Anticommutation bounds for the Kitaev–Heisenberg model on a ring of 10 with one edge capped

With Pauli matrices X, Y, Z on 11 sites, H is the sum of
−YᵢYⱼ − ZᵢZⱼ on i–j = 1–2, 3–4, 5–6, 7–8, 9–10
−XᵢXⱼ − ZᵢZⱼ on i–j = 1–11, 2–3, 4–5, 6–7, 8–9
−XᵢXⱼ − YᵢYⱼ on i–j = 1–10, 2–11
Bound its lowest eigenvalue E₀.

Bounds, including those on the stars' eigenvalues, are rounded outwards (lower ones down, upper ones up). Percentages come from the printed bounds.

The 24 terms alone give E₀ ≥ −24×1 = −24. If strings P anticommute in pairs, (Σ cP)² = Σ c². Split H into such groups, and add up their minima:
  −Y₁Y₂ − Z₁Z₁₁ − X₂X₁₁ ≥ −√3
  −Z₁Z₂ − X₁X₁₁ − Y₁Y₁₀ ≥ −√3
  −Y₃Y₄ − Z₂Z₃ ≥ −√2
  −Z₃Z₄ − X₄X₅ ≥ −√2
  −Y₅Y₆ − Z₄Z₅ ≥ −√2
  −Z₅Z₆ − X₆X₇ ≥ −√2
  −Y₇Y₈ − Z₆Z₇ ≥ −√2
  −Z₇Z₈ − X₈X₉ ≥ −√2
  −Y₉Y₁₀ − Z₈Z₉ ≥ −√2
  −Z₉Z₁₀ − X₁X₁₀ ≥ −√2
  −X₂X₃ − Y₂Y₁₁ ≥ −√2
So E₀ ≥ −2×√3 − 9×√2 ≥ −16.193.

Halving some terms between two groups does better:
  −Y₁Y₂ − Z₁Z₁₁ − X₂X₁₁ ≥ −√3
  −0.5Z₁Z₂ − X₁X₁₁ − Y₁Y₁₀ ≥ −1.5
  −0.5Z₁Z₂ − X₂X₃ − Y₂Y₁₁ ≥ −1.5
  −Y₃Y₄ − Z₂Z₃ ≥ −√2
  −Z₃Z₄ − X₄X₅ ≥ −√2
  −Y₅Y₆ − Z₄Z₅ ≥ −√2
  −Z₅Z₆ − X₆X₇ ≥ −√2
  −Y₇Y₈ − Z₆Z₇ ≥ −√2
  −Z₇Z₈ − X₈X₉ ≥ −√2
  −Y₉Y₁₀ − Z₈Z₉ ≥ −√2
  −Z₉Z₁₀ − X₁X₁₀ ≥ −√2
So E₀ ≥ −√3 − 2×1.5 − 8×√2 ≥ −16.046.

Or split H into stars, each with half of each of one site's bonds. Their lowest eigenvalues are at least −1.708 for {1,2} and −1.367 for {3…11}, so E₀ ≥ −15.719.

From above, take a stabilizer state with Z₁Z₂ = Y₃Y₄ = Z₃Z₄ = Y₅Y₆ = Z₅Z₆ = Y₇Y₈ = Z₇Z₈ = Y₉Y₁₀ = Z₉Z₁₀ = Z₁Z₁₁ = +1. The other 14 terms average 0, as each anticommutes with one of these (Y₁Y₂ with Z₁Z₁₁, X₁X₁₁ with Z₁Z₂, X₂X₃ with Z₁Z₂, Z₂Z₃ with Y₃Y₄, X₄X₅ with Y₃Y₄, Z₄Z₅ with Y₃Y₄, X₆X₇ with Y₅Y₆, Z₆Z₇ with Y₅Y₆, …). So E₀ ≤ −10×1 = −10.

A Lanczos vector on 2048 states certifies E₀ ≤ −13.20015. Relative to that upper bound, the groups are 22% off, the stars 19% and the stabilizer state 24%. A moment bound minimizes ⟨H⟩ requiring only ⟨O†O⟩ ≥ 0, for O in the span of 1 and:
  the 33 single Paulis (165 moments after symmetry): no gain over −24
  the 24 terms, knowing only which anticommute (Lovász): E₀ ≥ −15.858, 20% off
  the terms, with their true products (252 moments): E₀ ≥ −15.077, 14% off
  + all strings on a site or bond (1236 moments, 0.5 s): E₀ ≥ −13.817, 4.7% off
  + products of touching terms (2008 moments, 2 s): E₀ ≥ −13.515, 2.4% off

Uncertified means of each type of term:
term | Lovász | last relaxation | a ground state
YY on 1–2, 3–4, 5–6, … | 0.671 | 0.427 | 0.391
ZZ on 1–2, 3–4, 5–6, … | 0.671 | 0.579 | 0.527
XX on 1–11, 2–3, 4–5, … | 0.658 | 0.583 | 0.589
ZZ on 1–11, 2–3, 4–5, … | 0.658 | 0.672 | 0.663
XX on 1–10, 2–11 | 0.644 | 0.628 | 0.679
YY on 1–10, 2–11 | 0.644 | 0.476 | 0.495